Weighted cluster bounds for the Hubbard model on the triangular lattice at n = 1

Spin-½ electrons move on an infinite two-dimensional lattice. The bond vectors, in the lattice basis, are (1,0), (0,1), (1,1). Each site has six bonds.

  H = −Σ_bonds t T_ij + Σ_sites U d_i,

with T_ij = Σ_σ (c†_iσ c_jσ + h.c.), n_i = n_i↑ + n_i↓ and d_i = n_i↑ n_i↓. Here t = 1 and U = 4. There is n = 1 electron per site, and e is the ground-state energy per site. How well do clusters of 2 to 8 sites, and stars, bound e from below?

Bounds are rounded outwards (lower ones down, upper ones up), and levels are rounded down unless marked “about”. Unless stated otherwise, gaps and percentages come from the printed numbers.

Single bonds. Sharing each site's terms equally among its bonds writes H as a sum of two-site operators h.
  3 per cell: h = −T_12 + (2/3)(d_1 + d_2). Its covalent and even ionic singlets form [[0, −2], [−2, 2/3]]. With N = 0 to 4 electrons the lowest levels are 0, −1, 1/3 − (1/3)√37 ≥ −1.6943, −1/3 and 4/3.
A bond holds N = 2 on average, and that level lies on the levels' lower convex hull, so e ≥ 3 × [−1.6943] = −5.0829.

Stars. Give each site its own terms, with μ = 2, and half of each of its bonds. Its neighbours then enter through a single orbital 2, with hopping ½√(Σt²).
  Σt² = 6 × 1², so h = −√1.5 T_12 + 4 d_1 − 2 n_1, with lowest levels 0, −1 − 0.5√10 ≥ −2.5812, −1 − √7 ≥ −3.6458, −1 − 0.5√10 ≥ −2.5812 and 0 for N = 0 to 4.
So e ≥ −3.6458 + 2 = −1.6458.

Upper bounds come from trial states. Uncorrelated sites, filled at random so as to minimize just the on-site terms, have energy 0. A Hartree–Fock state with no appreciable local spins and about equal densities on all sites gives e ≤ −0.9764. Separate strips holding 5/6 of the bonds, in matrix-product states of bond dimension 50, give e ≤ −0.8458. A gap is the distance from a lower bound to −0.9764, relative to the energy 0.9764 gained over the uncorrelated sites.

Anderson's clusters. Averaging a ground state over the lattice's symmetries keeps its energy and gives equivalent terms equal means. So if a cluster operator h has the same total coefficient, for each type of term, as one cell of H − μ Σ n_i, then e − μ = ⟨h⟩, which is at least the lowest level λ of h over all sectors of particle number and Sᶻ. Each bound has its own best μ, and a cluster's means refer to a mixture of the lowest states of h with the right density. The table gives the lower bound on e when each total is shared equally, and when the shares are optimized. Sites are named by position, so 10 is the site at (1,0).
row | sites | shape | bonds | largest sector | equal weights | optimized | gap | seconds
(a) | 00 01 11 | triangle | 3 | 9 | −2.2175 | −2.2175 | 127% | <0.1
(b) | 00 01 10 11 | two triangles | 5 | 36 | −2.0556 | −1.8814 | 93% | 0.1
(c) | 00 01 02 11 12 | three triangles | 7 | 100 | −1.9710 | −1.8280 | 87% | 0.2
(d) | 00 01 02 11 12 22 | four triangles | 9 | 400 | −2.0805 | −1.8077 | 85% | 0.4
(e) | 00 01 10 11 12 21 | four triangles | 9 | 400 | −1.9751 | −1.8035 | 85% | 0.7
(f) | 00 01 10 11 12 21 22 | six triangles | 12 | 1225 | −1.6953 | −1.6054 | 64% | 1
(g) | 00 01 02 10 11 12 21 22 | seven triangles | 14 | 4900 | −1.7216 | −1.5485 | 59% | 12
With equal weights (d), (e) and (g) each lose to some smaller cluster. Optimized, (f) with 7 sites beats every equal-weight row.

Number the sites as listed, from 1. Row (b) has bonds 12 13 14 24 34. Its optimized weights, at μ = 3.26, round to
  h = −2.28(T_12 + T_13 + T_24 + T_34)/4 − 0.72 T_14 + 3.12(d_1 + d_4)/2 + 0.88(d_2 + d_3)/2 − 2.64(n_1 + n_4)/2 − 0.62(n_2 + n_3)/2.
With 0, 1, 2, … electrons the lowest levels are about 0.00, −2.61, −4.82, −5.08, −5.142, −5.140, −4.49, −3.53, −2.52. The proved minimum gives e ≥ −5.1418 + 3.26 = −1.8818. A separate certificate, not shown, has less rounded coefficients, and its own minimum over all particle numbers gives −1.8814.

Row (d) has bonds 12 14 23 24 25 35 45 46 56. Its optimized weights, at μ = 3.33, round to
  h = −1.22(T_12 + T_14 + T_23 + T_35 + T_46 + T_56)/6 − 1.78(T_24 + T_25 + T_45)/3 + 0.73(d_1 + d_3 + d_6)/3 + 3.27(d_2 + d_4 + d_5)/3 − 0.5(n_1 + n_3 + n_6)/3 − 2.83(n_2 + n_4 + n_5)/3.
The levels are about 0.00, −2.21, −4.15, −4.46, −4.77, −4.97, −5.138, −5.08, −4.96, −4.62, −4.25, −3.46, −2.66. The proved minimum gives e ≥ −5.1377 + 3.33 = −1.8077.

Row (e) has bonds 12 13 14 24 25 34 36 45 46. Its optimized weights, at μ = 3.33, round to
  h = −0.63(T_12 + T_13)/2 − 0.59 T_14 − 0.86(T_24 + T_34)/2 − 0.35(T_25 + T_36)/2 − 0.57(T_45 + T_46)/2 + 0.77 d_1 + 1.17(d_2 + d_3)/2 + 1.59 d_4 + 0.47(d_5 + d_6)/2 − 0.59 n_1 − 1.04(n_2 + n_3)/2 − 1.32 n_4 − 0.38(n_5 + n_6)/2.
The levels are about 0.00, −2.10, −3.81, −4.35, −4.75, −5.00, −5.133, −5.095, −4.98, −4.63, −4.20, −3.62, −2.66. The proved minimum gives e ≥ −5.1335 + 3.33 = −1.8035.

Row (f) has bonds 12 13 14 24 25 34 36 45 46 47 57 67. In its certificate, at μ = 3.07, h is the sum over rows of the coefficient times the average of the operators.
operators | equal share | mean at equal shares (uncertified) | optimized coefficient, rounded
T_ij, total −3:
  T_12, T_13, T_25, T_36, T_57, T_67 | 1/2 | 0.88 | −0.79
  T_14, T_24, T_34, T_45, T_46, T_47 | 1/2 | 0.76 | −2.21
d_i, total 4:
  d_1, d_2, d_3, d_5, d_6, d_7 | 6/7 | 0.20 | 2.08
  d_4 | 1/7 | 0.10 | 1.92
n_i, total −3.07:
  n_1, n_2, n_3, n_5, n_6, n_7 | 6/7 | 1.05 | −1.74
  n_4 | 1/7 | 0.72 | −1.33
The levels are about 0.00, −1.92, −3.26, −3.66, −4.06, −4.37, −4.660, −4.675, −4.675, −4.58, −4.46, −4.20, −3.90, −3.32, −2.14. The proved minimum gives e ≥ −4.6754 + 3.07 = −1.6054. Equal weights let ⟨n_1⟩ exceed ⟨n_4⟩ by 0.33, and the optimum brings both to about 1.00.

Reweighting (f) gains 0.0899, or 13% of its gap at equal weights. By the unrounded bounds of separate runs, reweighting only n_i gives 47% of that gain, only T_ij gives 35% and only d_i gives 29%. Reweighting all but n_i gives 37%, all but T_ij gives 48% and all but d_i gives 71%.

The gap 0.6290 of (f) splits among the terms of H by the difference of their uncertified means:
term | coefficient per site | mean in the bound | in the best trial state | part of the gap
T_ij | −3 | 0.7792 | 0.6588 | 0.361
d_i | 4 | 0.1831 | 0.2500 | 0.268

Result: −1.5485 ≤ e ≤ −0.9764, a gap of 59%. The lower bound comes from row (g), by a separate certificate that is not shown.